Where are the electrons of Bk¹⁷⁺?

The berkelium ion Bk¹⁷⁺ has 80 electrons and a fixed nucleus, with H = Σᵢ(−½∇ᵢ² − 97/rᵢ) + W (continuum, nonrelativistic, atomic units), where W sums 1/rᵢⱼ over 3160 pairs. Let n count the electrons within R of the nucleus. Bound ⟨n⟩ in an exact ground state, of energy E, for R = 0.021, 0.07, 0.18, 0.5 and 1.2 bohr.

Bounds are rounded outwards (lower ones down, upper ones up). The gap and percentages come from the printed numbers.

The Hartree–Fock determinant [Xe] 4f¹⁴ 5d¹⁰ 5f² ³H gives E ≤ −29016. So for any number t, a lower bound L on H + tn gives, in the ground state, t⟨n⟩ ≥ L − E ≥ L + 29016. Smearing the 80 electrons to Gaussians of width s lowers their repulsion, and their difference from a screening charge (charges q shaped like exp(−r²/a²)) has a positive Coulomb energy. Dropping that square gives Onsager's inequality W ≥ Σᵢu(rᵢ) − D, with u(r) = maxₛ[Σq erf(r/√(a² + s²))/r − 1/(√(2π)s)] and D = ΣΣqq′/√(π(a² + a′²)). That leaves independent electrons, whose lowest levels we add up. At t = 0, (q, a) = (3.2, 0.02), (13.8, 0.073), (33.4, 0.22), (29.2, 0.56) gives D ≤ 10145.75 (the unrounded sum of self-energies near 204, 1041, 2023, 607 and cross terms near 658, 546, 188, 2244, 805, 1829). At a few radii, with one term for each Gaussian and the smeared electron's self-energy last, adding the terms as rounded:

r | best s | u(r) | screened charge 97 − ru
0.01 | 0.011 | 149 + 210 + 171 + 59 − 36 = 553 | 91.5
0.03 | 0.016 | 96 + 198 + 170 + 59 − 25 = 498 | 82.1
0.1 | 0.035 | 32.0 + 126.9 + 158.5 + 58.1 − 11.4 = 364.1 | 60.6
0.3 | 0.082 | 10.7 + 46.0 + 103.5 + 53.2 − 4.9 = 208.5 | 34.5
1 | 0.32 | 3.20 + 13.80 + 33.39 + 28.37 − 1.25 = 77.51 | 19.5

Lower bounds on the filled levels of −½∇² − 97/r + u are 1s² −4167.96, 2s² −747.58, 2p⁶ −727.22, 3s² −203.71, 3p⁶ −193.14, 3d¹⁰ −172.78, 4s² −63.21, 4p⁶ −58.11, 4d¹⁰ −48.42, 4f¹⁴ −34.94, 5s² −23.68, 5p⁶ −21.54, 5d¹⁰ −17.64, 5f² −12.74, so E ≥ −19315.38 − 10145.75 ≥ −29462. That gap, 446 or 1.5% of the upper bound's size, gets divided by t, so t can't be small, while a large t distorts the atom.

The term tn is a barrier of radius R for t > 0, which bounds the count from below, and a well for t < 0, which bounds it from above. The screening is refitted each time. The table has the best t tried from a round series, and, if that gives information, a smaller and a larger one.

R | t | L | count
0.021 | 1000 | −27511 | ≥ 1.5
0.021 | 2000 | −25770 | ≥ 1.6
0.021 | 5000 | −22152 | ≥ 1.3
0.021 | −700 | −30963 | ≤ 2.8
0.021 | −1500 | −32838 | ≤ 2.6
0.021 | −3000 | −36964 | ≤ 2.7
0.07 | 200 | −27538 | ≥ 7.3
0.07 | 500 | −25033 | ≥ 7.9
0.07 | 1000 | −22154 | ≥ 6.8
0.07 | −150 | −31044 | ≤ 13.6
0.07 | −300 | −32764 | ≤ 12.5
0.07 | −700 | −38149 | ≤ 13.1
0.18 | 70 | −27578 | ≥ 20.5
0.18 | 150 | −25647 | ≥ 22.4
0.18 | 300 | −22984 | ≥ 20.1
0.18 | −70 | −31539 | ≤ 36.1
0.18 | −150 | −34235 | ≤ 34.8
0.18 | −300 | −40196 | ≤ 37.3
0.5 | 20 | −28281 | ≥ 36.7
0.5 | 50 | −26694 | ≥ 46.4
0.5 | 100 | −24698 | ≥ 43.1
0.5 | −30 | −31343 | ≤ 77.6
0.5 | −70 | −34163 | ≤ 73.6
0.5 | −150 | −40383 | ≤ 75.8
1.2 | 20 | −27976 | ≥ 52.0
1.2 | 50 | −26146 | ≥ 57.4
1.2 | 100 | −23724 | ≥ 52.9
1.2 | −700 | −85448 | ≤ 80.7 (no information)

For the barrier of height 500 and radius 0.07, (q, a) = (2.8, 0.02), (13, 0.086), (35.1, 0.23), (28.8, 0.6) gives D ≤ 9294.86 and, per electron, the lower bounds 1s² −3728.04, 2s² −530.04, 2p⁶ −446.64, 3s² −163.44, 3d¹⁰ −157.76, 3p⁶ −147.00, 4s² −53.99, 4p⁶ −48.45, 4d¹⁰ −44.85, 4f¹⁴ −39.64, 5s² −21.27, 5p⁶ −19.14, 5d¹⁰ −16.84, 5f² −13.83, so H + tn ≥ −15738.06 − 9294.86 ≥ −25033. Hence ⟨n⟩ ≥ (−25033 + 29016)/500 ≥ 7.9.

For the well of depth 300 and radius 0.07, (q, a) = (2.9, 0.019), (14.8, 0.064), (32.1, 0.21), (29.8, 0.54) gives D ≤ 10779.56 and, per electron, the lower bounds 1s² −4428.64, 2p⁶ −942.29, 2s² −926.24, 3s² −219.14, 3p⁶ −206.91, 3d¹⁰ −204.00, 4s² −66.13, 4p⁶ −60.73, 4d¹⁰ −55.48, 4f¹⁴ −32.21, 5s² −24.34, 5p⁶ −22.11, 5d¹⁰ −19.24, 5f² −12.17, so H + tn ≥ −21983.70 − 10779.56 ≥ −32764. Hence ⟨n⟩ ≤ (−32764 + 29016)/(−300) ≤ 12.5. Keeping the screening of t = 0 would give only 12.7.

Taking the best rows, and that the count lies between 0 and 80:

R | subshells with ⟨r⟩ < R | determinant's count | certified count | enclosed charge 97 − ⟨n⟩
0.021 | 1s | 2.0 | 1.6 to 2.6 | 94.4 to 95.4
0.07 | 1s 2s 2p | 10.0 | 7.9 to 12.5 | 84.5 to 89.1
0.18 | 1s 2s 2p 3s 3p 3d | 27.8 | 22.4 to 34.8 | 62.2 to 74.6
0.5 | 1s 2s 2p 3s 3p 3d 4s 4p 4d 4f | 59.9 | 46.4 to 73.6 | 23.4 to 50.6
1.2 | 1s 2s 2p 3s 3p 3d 4s 4p 4d 4f 5s 5p 5d 5f | 79.2 | 57.4 to 80.0 | 17.0 to 39.6

The intervals span 50%, 46%, 45%, 45% and 29% of the determinant's counts. On average at most 22.6 electrons lie beyond 1.2 bohr.